Quantum free energy of two trapped particles with a quartic bond at T = 1

With ħ and Boltzmann's constant 1, H = (p_x² + p_y²)/2 + V on the whole plane, and V = (1/2)x² + y² + (x − y)⁴. Bound F = −T ln Z, where Z = tr e^(−H/T).

Bounds are rounded outwards (lower ones down, upper ones up), and the gaps between them come from the printed numbers, unless stated otherwise.

Expanded, V = x⁴ − 4x³y + 6x²y² − 4xy³ + y⁴ + (1/2)x² + y².

Take a Gaussian state centred at 0 with covariances [1/2, 3/10; 3/10, 9/20] in position and [4/3, −1/3; −1/3, 4/3] in momentum. By Wick, ⟨x⁴⟩ = 3/4, ⟨x³y⟩ = 9/20, ⟨x²y²⟩ = 81/200, ⟨xy³⟩ = 81/200, ⟨y⁴⟩ = 243/400, ⟨x²⟩ = 1/2 and ⟨y²⟩ = 9/20, so ⟨H⟩ = 4/3 + 3/4 − 9/5 + 243/100 − 81/50 + 243/400 + 1/4 + 9/20 = 2881/1200. The covariances' product has eigenvalues (n + ½)² = (32 − √214)/60, (32 + √214)/60, and those Bose occupations give the entropy S = Σ[(n + 1)ln(n + 1) − n ln n] ≈ 0.9774. Any state has ⟨H⟩ − TS ≥ F (Gibbs–Bogoliubov), so F ≤ 1.4235.

Oscillator states |n,m⟩ of frequencies 5/2 and 5/2 have ⟨H⟩ = (6/25)n² + (24/25)nm + (6/25)m² + (217/100)n + (237/100)m + 203/100, whose lowest values are 2.030, 4.440, 4.640, 7.330, 7.730, 8.010. By Peierls's inequality their Boltzmann factors sum to at most Z, so all those with n, m ≤ 17 together give F ≤ 1.8691.

From below, V = (3/2)x² − 2xy + 2y² − 1/4 + P with P = (x² − 2xy + y² − 1/2)² ≥ 0. Dropping P lowers every level, and leaves a harmonic well with floor −1/4, Hessian [3, −2; −2, 4] and ω² = (7 − √17)/2, (7 + √17)/2. The floor plus Σ T ln(2 sinh(ω/2T)), about −0.2500 + 0.2410 + 1.0798, gives F ≥ 1.0708.

Golden–Thompson, tr e^(A+B) ≤ tr e^A e^B, puts F above its classical value: Z ≤ (T/2π) ∫e^(−V/T). The first factor is 0.15915, and interval arithmetic puts the integral at most 2.3611, so F ≥ 0.9787.

Jensen's inequality for paths about their centroid (Feynman–Hibbs) smears V with variance 1/(12T) = 1/12 into x⁴ − 4x³y + 6x²y² − 4xy³ + y⁴ + (3/2)x² − 2xy + 2y² + 5/24. The same formula then bounds Z from below, with an integral of at least 1.49319, so F ≤ 1.4370.

Another split, picked for its gap in a larger basis, is V = (7/2)x² − 6xy + 4y² − 9/4 + P with P = (x² − 2xy + y² − 3/2)². Now keep P, and let Π project on the harmonic well's states of few quanta. The levels of ΠHΠ bound F from above. Replacing P by the smaller PΠ(ΠPΠ)⁻¹ΠP (Bazley–Fox) bounds it from below, and changes only finitely many harmonic levels, so the rest sum exactly. Gaps are relative to the estimated mean energy above V's minimum, Δ ≈ 2.47.
quanta | states | F ≥ | F ≤ | gap/Δ | time
1 | 3 | 1.089 | 1.551 | 19% | <0.01 s
2 | 6 | 1.292 | 1.448 | 6.3% | <0.01 s
4 | 15 | 1.383 | 1.403 | 0.81% | <0.01 s
6 | 28 | 1.3929 | 1.3950 | 0.085% | <0.01 s
8 | 45 | 1.39377 | 1.39402 | 0.010% | 0.01 s
12 | 91 | 1.3938631 | 1.3938672 | 0.00017% | 0.03 s
16 | 153 | 1.3938642 | 1.3938644 | 8.1×10⁻⁶% | 0.06 s
With 15 states the first levels lie in [1.7996, 1.7999], [3.00, 3.03], [4.21, 4.24], [4.74, 4.79], [5.42, 5.49], [5.96, 6.01]. With the first split, 45 states would leave an unrounded gap of 0.074% of Δ.

These are the bounds on F over a range of temperatures, with each simple method's parameters chosen anew.
T | harmonic: F ≥ | classical: F ≥ | 153 states | Gaussian: F ≤ | Peierls: F ≤ | Hibbs: F ≤
2 | −0.743 | −0.528 | [−0.252, −0.250] | −0.187 | 0.819 | −0.239
1 | 1.070 | 0.978 | [1.393, 1.394] | 1.424 | 1.870 | 1.437
1/2 | 1.476 | 1.115 | [1.751, 1.752] | 1.772 | 2.024 | 1.964
1/4 | 1.529 | 0.874 | [1.797, 1.798] | 1.817 | 2.030 | 2.937